Seven quantum particles joined as a network of 11 bonds: bounds from springs

Seven distinguishable particles of mass 1 move in the three-dimensional continuum at zero total momentum. They are bonded along 12, 13, 14, 15, 16, 17, 23, 34, 45, 47, 56, and H = Σpᵢ²/2mᵢ + Σ_bonds v(r), with ħ = 1. Bound the ground-state energy E for v = ln r and v = r^(3/2).

Bounds are rounded outwards (lower ones down, upper ones up), and the constants in their formulas in the safe direction. Percentages come from the printed numbers.

If the kinetic energy is at least Σap², with each p conjugate to its bond, then E is at least the sum of the lowest levels e(a) of ap² + v. The naive split divides each particle's 1/2m equally among its bonds. Any springs kr²/2 on the bonds give a split that wastes nothing: if their ground state has ⟨r²⟩ = (3/2)D on a bond, then a = kD²/2 and p = Σₗ⟨rₗ·r⟩pₗ/⟨r²⟩ (optimized Hall–Post). In the tables D, a and e are rounded down in turn, and sums count each bond of a row. For k = 1 the normal modes' z = ω² solve (z − 3)(z − 7)(z² − 5z + 5)(z² − 7z + 9) = 0, and are 1.38, 1.70, 3, 3.62, 5.30, 7, so Σω = ΣD ≈ 11.06.
bonds | naive a | D | a
12, 16 | 1/12 + 1/4 = 1/3 | 1.040872 | 0.541707
13, 15 | 1/12 + 1/6 = 1/4 | 0.921993 | 0.425035
14 | 1/12 + 1/8 = 5/24 | 0.845350 | 0.357308
17 | 1/12 + 1/4 = 1/3 | 1.030250 | 0.530707
23, 56 | 1/4 + 1/6 = 5/12 | 1.097274 | 0.602005
34, 45 | 1/6 + 1/8 = 7/24 | 1.001143 | 0.501143
47 | 1/8 + 1/4 = 3/8 | 1.062867 | 0.564843

For v = ln r, scaling gives e(a) ≥ 1.04433 + (ln a)/2. The best springs obey k ∝ 1/D, solved by iteration (0.05 s) and rounded.
bond | naive e | e at k = 1 | tuned k | D | a | e
12 (×2) | 0.4950 | 0.7378 | 0.76 | 1.1865 | 0.5349 | 0.7314
13 (×2) | 0.3511 | 0.6165 | 0.9 | 1.0029 | 0.4526 | 0.6479
14 | 0.2600 | 0.5297 | 1 | 0.9012 | 0.4060 | 0.5936
17 | 0.4950 | 0.7275 | 0.78 | 1.1575 | 0.5225 | 0.7197
23 (×2) | 0.6065 | 0.7905 | 0.71 | 1.2682 | 0.5709 | 0.7640
34 (×2) | 0.4282 | 0.6988 | 0.82 | 1.0939 | 0.4906 | 0.6882
47 | 0.5539 | 0.7587 | 0.75 | 1.2010 | 0.5409 | 0.7370
Summing over bonds gives E ≥ 5.0705 (naive), 7.7031 (k = 1) and 7.7133 (tuned k). Parabolas α + 0.548 kr²/2 that touch v lie above it, so envelope theory gives Σα + (3/2)Σω ≤ −1.0030 + 14.8631 × √0.548, and E ≤ 9.9998. A Gaussian with variances sD has ⟨H⟩ ≤ 3.7158/s + 5.5 ln s + 4.6272, so E ≤ 7.9704 at s = 0.676. Write it as exp(−ρ²/4s). Any function of this hyperradius ρ sees at most −0.82574∇² + 11 ln ρ − 10.958 in 18 dimensions, the operator that reproduces those terms, so E ≤ 7.9204.
Thus 7.7133 ≤ E ≤ 7.9204. Relative to ⟨T⟩ = 5.5, the three splits fall short by 52%, 4.0% and 3.8%, and the envelope misses by 38%. Tuning the springs closes 5% of the gap left at k = 1.

For v = r^(3/2), scaling gives e(a) ≥ 2.70809 a^(3/7). The best springs obey k ∝ 1/D^(1/4), solved by iteration (0.06 s) and rounded.
bond | naive e | e at k = 1 | tuned k | D | a | e
12 (×2) | 1.691 | 2.082390 | 0.95 | 1.067770 | 0.541563 | 2.082153
13 (×2) | 1.494 | 1.876793 | 0.98 | 0.937907 | 0.431038 | 1.888108
14 | 1.382 | 1.742248 | 1 | 0.856900 | 0.367138 | 1.762630
17 | 1.691 | 2.064161 | 0.95 | 1.055480 | 0.529168 | 2.061594
23 (×2) | 1.860 | 2.178742 | 0.93 | 1.130600 | 0.594389 | 2.166887
34 (×2) | 1.597 | 2.014073 | 0.96 | 1.019767 | 0.499163 | 2.010658
47 | 1.778 | 2.120051 | 0.94 | 1.090906 | 0.559335 | 2.111166
Summing over bonds gives E ≥ 18.135 (naive), 22.230456 (k = 1) and 22.231002 (tuned k). Parabolas α + 1.48 kr²/2 that touch v lie above it, so envelope theory gives Σα + (3/2)Σω ≤ 3.273 + 16.220 × √1.48, and E ≤ 23.006. A Gaussian with variances sD has ⟨H⟩ ≤ 4.0549/s + 24.143 s^(3/4), so E ≤ 22.250 at s = 0.425. Functions of its hyperradius see at most −0.90109∇² + 2.7914 ρ^(3/2) in 18 dimensions, so E ≤ 22.246.
Thus 22.231002 ≤ E ≤ 22.246. Relative to the best upper bound, the three splits fall short by 18%, 0.070% and 0.067%, and the envelope misses by 3.4%. Tuning the springs closes 4% of the gap left at k = 1.